Density-matrix bounds for methyldiazomethane (CH₃CHNN) as the N1–N2 bond stretches, (8e, 7o)

The model geometry is Cs, with these bond lengths in Å: N1–N2 1.14; C1–N2 1.29; C1–C2 1.50; C1–H1 1.08; C2–H2, C2–H4 1.10; C2–H3 1.10. Angles: N1–N2–C1 180°, N2–C1–C2 121°, H1–C1–C2 123°, H3–C2–C1 111°, H2–C2–C1 112°. Dihedrals: H2–C2–C1–N2 120°, N2–C1–C2–H3 0°, H1–C1–C2–H3 180°. From there N1–N2 is set to r = 1, 1.14, 1.4, 1.7, 1.9, 2.3 and 2.9 Å, the pieces moving rigidly. At each point H is the Coulomb Hamiltonian of 8 electrons in the 7 natural orbitals of a ¹A′ CASSCF/6-31G solution, with 11 inner orbitals (10 a′, 1 a″) kept full. This finite model is defined by its integrals in double precision, and its lower bounds say nothing about the continuum.

Orbitals at 1.14 Å (Cs labels; main atomic weights):
1 (a′): σ(N1–N2); N1 2p 53%, N2 2p 30%
2 (a″): π(N1–N2, C1–N2); N2 2p 63%, N1 2p 18%
3 (a′): π(N1–N2); N2 2p 57%, N1 2p 41%
4 (a″): nonbonding; N1 2p 52%, C1 2p 46%
5 (a″): π*(N1–N2, C1–N2); N2 2p 37%, C1 2p 32%, N1 2p 29%
6 (a′): π*(N1–N2); N1 2p 58%, N2 2p 39%
7 (a′): σ*(N1–N2); N1 2p 36%, N2 2s 27%, N2 2p 17%

E(r) is H's lowest singlet eigenvalue, in millihartree (mEh) from −186.778 hartree. The correlation energy will mean its depth below the restricted Hartree–Fock solution of H that is reached from Φ, the closed-shell determinant of these orbitals with most weight in that state. How do the lower bounds hold up along this path, and do MP2 or coupled cluster fall below them?

Energy bounds are rounded outwards (lower ones down, upper ones up), and MP2, CCSD and CCSD(T) energies towards E. The bounds' gaps, and the percentages that follow, come from the printed numbers.

⟨H⟩ is linear in the one- and two-electron density matrices (the moments), so its minimum under conditions that every state obeys is a lower bound, here certified in interval arithmetic. The minimizing moments are called the optimum. With annihilators a, occupations n = a†a and their total N, ⟨B†B⟩ ≥ 0 for any linear combination B of monomials aa (D), a†a† (Q) or a†a (G). For aaa (T1) or a†aa (T2), the three-electron terms cancel in ⟨B†B + BB†⟩ ≥ 0. The moments are spin-invariant, and obey the sum rules ⟨X(N − 8)⟩ = ⟨XS_z⟩ = 0 for X = 1 or a†a.

Full CI gives the trial state Ψ (¹A′), which is numerically exact, so the gaps below are the lower bounds' own slack.
r | natural occupations | weight of Φ | correlation energy | E ≤
1 Å | 1.99 1.99 1.95 1.95 0.06 0.05 0.01 | 0.94 | 119 | −64.044
1.14 Å | 1.98 1.98 1.93 1.92 0.11 0.07 0.02 | 0.91 | 142 | −145.554
1.4 Å | 1.96 1.96 1.88 1.88 0.15 0.13 0.05 | 0.85 | 169 | −100.219
1.7 Å | 1.95 1.93 1.90 1.75 0.26 0.14 0.08 | 0.78 | 188 | −9.74
1.9 Å | 1.98 1.94 1.89 1.57 0.43 0.13 0.06 | 0.71 | 210 | 29.91
2.3 Å | 1.99 1.89 1.64 1.21 0.79 0.37 0.12 | 0.46 | 255 | 56.306
2.9 Å | 2.00 1.89 1.19 1.05 0.95 0.81 0.12 | 0.29 | 311 | 54.085

Lower bounds, with each gap as a share of the correlation energy:
r | DQ | DQG | DQG+T1 | DQG+T1+T2
1 Å | −568 (423%) | −69.08 (4.2%) | −67.06 (2.5%) | −64.493 (0.38%)
1.14 Å | −788 (452%) | −154.01 (6.0%) | −150.28 (3.3%) | −146.312 (0.53%)
1.4 Å | −1054 (564%) | −118.02 (11%) | −109.72 (5.6%) | −102.135 (1.1%)
1.7 Å | −1268 (669%) | −40.2 (16%) | −26.11 (8.7%) | −13.22 (1.9%)
1.9 Å | −1351 (658%) | 0.0 (14%) | 13.70 (7.7%) | 26.52 (1.6%)
2.3 Å | −1736 (703%) | 41.59 (5.8%) | 50.16 (2.4%) | 55.211 (0.43%)
2.9 Å | −1955 (646%) | 46.83 (2.3%) | 52.941 (0.37%) | 53.982 (0.033%)
mean seconds | 0.08 | 0.1 | 0.3 | 2.1

Next is the DQG optimum, uncertified. An eigenvalue is the least value of a condition's mean square over B with coefficients of norm 1 (– if above −10⁻⁵). At 1.7 Å, 1.9 Å, 2.3 Å and 2.9 Å another singlet is so close that the optimum may resemble a mixture of states.
r | DQG gap | largest difference from Ψ's occupations | T1 eigenvalue | T2 eigenvalue | gap closed by T1
1 Å | 5.036 | 0.011 | −0.0059 | −0.0097 | 40%
1.14 Å | 8.456 | 0.022 | −0.011 | −0.017 | 44%
1.4 Å | 17.801 | 0.063 | −0.018 | −0.033 | 47%
1.7 Å | 30.46 | 0.11 | −0.029 | −0.045 | 46%
1.9 Å | 29.91 | 0.15 | −0.034 | −0.050 | 46%
2.3 Å | 14.716 | 0.094 | −0.068 | −0.077 | 58%
2.9 Å | 7.255 | 0.030 | −0.11 | −0.15 | 84%

At 1.14 Å, Ψ has the leading weights |2222000⟩ 0.907, |2220200⟩ 0.033, |2202020⟩ 0.018 (digits are occupations of that point's natural orbitals, in order). The DQG optimum violates T2, for example on orbitals 3 [π(N1–N2)], 5 [π*(N1–N2, C1–N2)] and 6 [π*(N1–N2)]. Take B₁ = a†₅↓a₆↑a₃↓ and B₂ = a†₅↑a₆↑a₃↑ (braces are anticommutators).
rounded mean of | Ψ | DQG
{B₁†, B₁} = n₃↓(1−n₅↓)n₆↑ + (1−n₃↓)n₅↓(1−n₆↑) = n₅↓ − n₃↓n₅↓ + n₃↓n₆↑ − n₅↓n₆↑ | 0.0096 | 0.0027
{B₂†, B₂} = n₃↑(1−n₅↑)n₆↑ + (1−n₃↑)n₅↑(1−n₆↑) | 0.0022 | 0.0007
{B₁†, B₂} = −[n₆↑ + (1−n₆↑)]a†₃↓a†₅↑a₅↓a₃↑ = −a†₃↓a†₅↑a₅↓a₃↑ | −0.0023 | −0.0055
In the last column the cross term's size exceeds the Cauchy–Schwarz limit √(0.0027×0.0007) = 0.0014. For B = B₁ + B₂, ⟨B†B + BB†⟩ = 0.0027 + 0.0007 − 2×0.0055 = −0.0076, against 0.0072 in Ψ. Alone, this 2×2 block gives E ≥ −153.89, closing 1.4% of the gap.

That optimum also violates T1, for example on orbitals 2 [π(N1–N2, C1–N2)], 4 [nonbonding] and 5 [π*(N1–N2, C1–N2)]. Take B₁ = a₄↓a₄↑a₂↑ and B₂ = a₅↓a₅↑a₂↑.
rounded mean of | Ψ | DQG
{B₁†, B₁} = n₂↑n₄↑n₄↓ + (1−n₂↑)(1−n₄↑)(1−n₄↓) = 1 − n₂↑ − n₄↑ − n₄↓ + n₂↑n₄↑ + n₂↑n₄↓ + n₄↑n₄↓ | 0.9409 | 0.9412
{B₂†, B₂} = n₂↑n₅↑n₅↓ + (1−n₂↑)(1−n₅↑)(1−n₅↓) | 0.0366 | 0.0346
{B₁†, B₂} = [n₂↑ + (1−n₂↑)]a†₄↑a†₄↓a₅↓a₅↑ = a†₄↑a†₄↓a₅↓a₅↑ | −0.1797 | −0.1870
In the last column the cross term's size exceeds the Cauchy–Schwarz limit √(0.9412×0.0346) = 0.1805. For B = B₁ + 5B₂, ⟨B†B + BB†⟩ = 0.9412 + 25×0.0346 − 10×0.1870 = −0.0638, against 0.0589 in Ψ. Alone, this 2×2 block gives E ≥ −153.90, closing 1.3% of the gap.

At 1.7 Å, where the DQG gap is largest in mEh, Ψ has the leading weights |2222000⟩ 0.782, |2220200⟩ 0.087, |2202020⟩ 0.042. The DQG optimum violates T2, for example on orbitals 1 [π(N1–N2)], 2 [σ(N1–N2)], 3 [π(C1–N2)], 6 [π*(C1–N2)] and 7 [σ*(N1–N2)]. Take B₁ = a†₂↑a₃↑a₁↑ and B₂ = a†₇↑a₆↑a₃↑.
rounded mean of | Ψ | DQG
{B₁†, B₁} = n₁↑(1−n₂↑)n₃↑ + (1−n₁↑)n₂↑(1−n₃↑) = n₂↑ − n₁↑n₂↑ + n₁↑n₃↑ − n₂↑n₃↑ | 0.031 | 0.036
{B₂†, B₂} = n₃↑n₆↑(1−n₇↑) + (1−n₃↑)(1−n₆↑)n₇↑ | 0.018 | 0.001
{B₁†, B₂} = −[n₃↑ + (1−n₃↑)]a†₁↑a†₇↑a₆↑a₂↑ = −a†₁↑a†₇↑a₆↑a₂↑ | −0.017 | −0.031
In the last column the cross term's size exceeds the Cauchy–Schwarz limit √(0.036×0.001) = 0.006. For B = B₁ + B₂, ⟨B†B + BB†⟩ = 0.036 + 0.001 − 2×0.031 = −0.025, against 0.015 in Ψ. Alone, this 2×2 block gives E ≥ −38.9, closing 4.3% of the gap.

That optimum also violates T1, for example on orbitals 1 [π(N1–N2)], 3 [π(C1–N2)] and 6 [π*(C1–N2)]. For B = a₆↑a₃↓a₁↑, {B†, B} = n₁↑n₃↓n₆↑ + (1−n₁↑)(1−n₃↓)(1−n₆↑) = 1 − n₁↑ − n₃↓ − n₆↑ + n₁↑n₃↓ + n₁↑n₆↑ + n₃↓n₆↑ has the mean 0.005 in Ψ, but −0.011 in that optimum. Alone, this inequality gives E ≥ −39.7, closing 1.6% of the gap.

At 2.9 Å, Ψ has the leading weights |2222000⟩ 0.293, |2220200⟩ 0.263, |2202020⟩ 0.200. The DQG optimum violates T1, for example on orbitals 4 [π(N1–N2)], 5 [π*(N1–N2)] and 6 [N1 2p]. Take B₁ = a₆↑a₅↓a₅↑ and B₂ = a₆↑a₄↓a₄↑.
rounded mean of | Ψ | DQG
{B₁†, B₁} = n₅↑n₅↓n₆↑ + (1−n₅↑)(1−n₅↓)(1−n₆↑) = 1 − n₅↑ − n₅↓ − n₆↑ + n₅↑n₅↓ + n₅↑n₆↑ + n₅↓n₆↑ | 0.500 | 0.693
{B₂†, B₂} = n₄↑n₄↓n₆↑ + (1−n₄↑)(1−n₄↓)(1−n₆↑) | 0.489 | 0.218
{B₁†, B₂} = [n₆↑ + (1−n₆↑)]a†₅↑a†₅↓a₄↓a₄↑ = a†₅↑a†₅↓a₄↓a₄↑ | −0.494 | −0.464
In the last column the cross term's size exceeds the Cauchy–Schwarz limit √(0.693×0.218) = 0.389. For B = B₁ + 2B₂, ⟨B†B + BB†⟩ = 0.693 + 4×0.218 − 4×0.464 = −0.291, against 0.480 in Ψ. Alone, this 2×2 block gives E ≥ 46.85, closing 0.3% of the gap.

MP2, CCSD (iterated from the CISD amplitudes) and CCSD(T) are floating-point values for the same H, on the restricted Hartree–Fock solution that Φ relaxes to. A value below a lower bound is marked with the first rung that shows it. A ? means that the printed bounds do not decide. Unmarked values lie above E.
r | HOMO–LUMO gap (hartree) | MP2 | CCSD | CCSD(T)
1 Å | 0.63 | −57.8 | −62.36 | −63.18
1.14 Å | 0.55 | −131.2 | −141.6 | −144.35
1.4 Å | 0.51 | −60.7 | −91.8 | −98.67
1.7 Å | 0.45 | 36.4 | 1.9 | −10.33 ?
1.9 Å | 0.36 | 72.8 | 37.4 | 26.7 ?
2.3 Å | 0.26 | 152.1 | 56.75 | 55.62 ?
2.9 Å | 0.19 | 152.3 | 53.06 < DQG+T1+T2 | 52.61 < DQG+T1
CCSD is below this H's exact energy at 2.9 Å, by at least 53.982 − 53.06 = 0.922 mEh (0.30% of the correlation energy). CCSD(T) is below this H's exact energy at 2.9 Å, by at least 53.982 − 52.61 = 1.372 mEh (0.44% of the correlation energy).

One point's lower bound and another's upper bound enclose E(2.9 Å) − E(1.14 Å), which the trial energies put at 199.639.
conditions | at least | at most | width over that
DQG | 46.83 − (−145.554) = 192.384 | 54.085 − (−154.01) = 208.095 | 7.9%
DQG+T1 | 52.941 − (−145.554) = 198.495 | 54.085 − (−150.28) = 204.365 | 2.9%
DQG+T1+T2 | 53.982 − (−145.554) = 199.536 | 54.085 − (−146.312) = 200.397 | 0.43%
DQG proves that 1.14 Å is the lowest of these points in this orbital space, whereas DQ cannot rule out 1 Å, 1.4 Å, 1.7 Å, 1.9 Å, 2.3 Å or 2.9 Å.